The Ising ferromagnet in a field on the king's-move lattice, from its Lee–Yang zeros

The infinite king's-move lattice has a site at each integer (r₁,r₂). Bonds join sites that differ by (1,0), (0,1), (1,−1) or (1,1). Relative to all spins up, each bond of unlike spins has weight u = e^(−2βJ) = 3/4, and each down spin z = e^(−2βh) = 1/3. Bound p = lim (ln Z)/N per site.

Bounds, including that on the zeros' angle, are rounded outwards (lower ones down, upper ones up). Gaps come from the printed numbers.

By Lee and Yang all zeros lie at z = e^(iθ), so p is the mean of g(x) = ½ ln(4/9 + (1/3)x) over x = 2 − 2cos θ in [0, 4], and g's derivatives alternate in sign. The cluster expansion p = Σ bₖzᵏ gives cₖ = ⟨cos kθ⟩ = −k bₖ, and then ⟨x⟩ = 2 − 2c₁, ⟨x²⟩ = 6 − 8c₁ + 2c₂, and so on.

A cell has one site of coordination 8, four bonds, four triangles and twelve four-rings. Expanding the density of down spins on Weitz's tree of self-avoiding walks gives:
b₁ = u⁸, so c₁ ≈ −0.1001
b₂ = 4u¹⁴ − (9/2)u¹⁶, so c₂ ≈ −0.05234
b₃ = 4u¹⁸ + 16u²⁰ − 52u²² + (97/3)u²⁴, so c₃ ≈ −0.03893
b₄ = u²⁰ + 8u²² + 29u²⁴ + 12u²⁶ − 419u²⁸ + 652u³⁰ − (1133/4)u³², so c₄ ≈ −0.03309
b₅ = 9u²⁴ + 16u²⁶ + 64u²⁸ + 48u³⁰ − 540u³² − 2204u³⁴ + 8112u³⁶ − 8276u³⁸ + (13856/5)u⁴⁰, so c₅ ≈ −0.02954
b₆ = 6u²⁶ + 28u²⁸ + 80u³⁰ + 31u³² + 202u³⁴ − 1244u³⁶ − 5270u³⁸ − 1912u⁴⁰ + (213280/3)u⁴² − 140608u⁴⁴ + 106690u⁴⁶ − (58193/2)u⁴⁸, so c₆ ≈ −0.02714

For k = 0, 1, …, the moments mₖ = ⟨xᵏ⟩ begin 1, 72097/32768, then about 6.69622, 22.4532, 78.8382, 284.386. The means of (4 − x)xᵏ begin 58975/32768, then about 2.10468, 4.33174, 10.9744, 30.9665. These means, and the rules and series below, use the unrounded cₖ.

A Gauss, Radau or Lobatto rule replaces the spectrum by a few weighted nodes with the same moments up to order K, fixing none, one or both ends of x's range as nodes. The others are the roots of a polynomial that is orthogonal under the weight which vanishes at those ends. The rule integrates a Hermite interpolant of g, whose remainder has one sign, so rules with a node at 0 give lower bounds and the others upper bounds.
K = 1: Lobatto gives 0.4499 g(0) + 0.55006 g(4) ≈ −0.1824 + 0.1582, so p ≥ −0.025.
   Gauss gives g(2.200), so p ≤ 0.082.
K = 2: Radau gives 0.27706 g(0) + 0.7229 g(3.043) ≈ −0.1123 + 0.1365, so p ≥ 0.024.
   Radau gives 0.63583 g(1.1694) + 0.3642 g(4) ≈ −0.0576 + 0.1048, so p ≤ 0.048.
K = 3: Lobatto gives 0.19429 g(0) + 0.52662 g(2.0581) + 0.27909 g(4) ≈ −0.0788 + 0.0323 + 0.0803, so p ≥ 0.0338.
   Gauss, from the roots of x² − 4.1612x + 2.4593, gives 0.4563 g(0.7133) + 0.5437 g(3.448) ≈ −0.0872 + 0.1267, so p ≤ 0.0395.
K = 4: Radau, from the roots of x² − 5.0652x + 5.2106, gives 0.1463 g(0) + 0.40948 g(1.4356) + 0.44423 g(3.6296) ≈ −0.05932 − 0.01641 + 0.11181, so p ≥ 0.0360.
   Radau, from the roots of x² − 3.1590x + 1.2873, gives 0.3511 g(0.4806) + 0.4268 g(2.678) + 0.2221 g(4) ≈ −0.0883 + 0.0620 + 0.0639, so p ≤ 0.0376.

Gaps are relative to the last row's midpoint, p ≈ 0.0369.
K | p ≥ | p ≤ | gap/p
5 | 0.03667 | 0.03709 | 1.1%
6 | 0.03683 | 0.03695 | 0.33%
These rules and 6 exact moments took 0.7 s. Up to K = 1 the lower rules don't beat the trivial p ≥ 0. The cluster expansion begins with about 0.03337 + 0.002908 + 0.0004806 + 0.0001021 ≈ 0.03686. Over a range of z, until the bounds grow wide, K = 6 gives:
z | p ≥ | p ≤
1/10 | 0.010286 | 0.010287
1/4 | 0.026897 | 0.026914
1/3 | 0.03683 | 0.03695
1/2 | 0.0579 | 0.0599

The magnetization is M = ⟨(8/9)/(4/9 + (1/3)x)⟩. That function's derivatives have the opposite signs, so the K = 6 rules swap sides and give 0.9168 ≤ M ≤ 0.9185. The lowest node of the upper rule for p, x = 0.264, proves that zeros come within 0.520 radians of z = 1.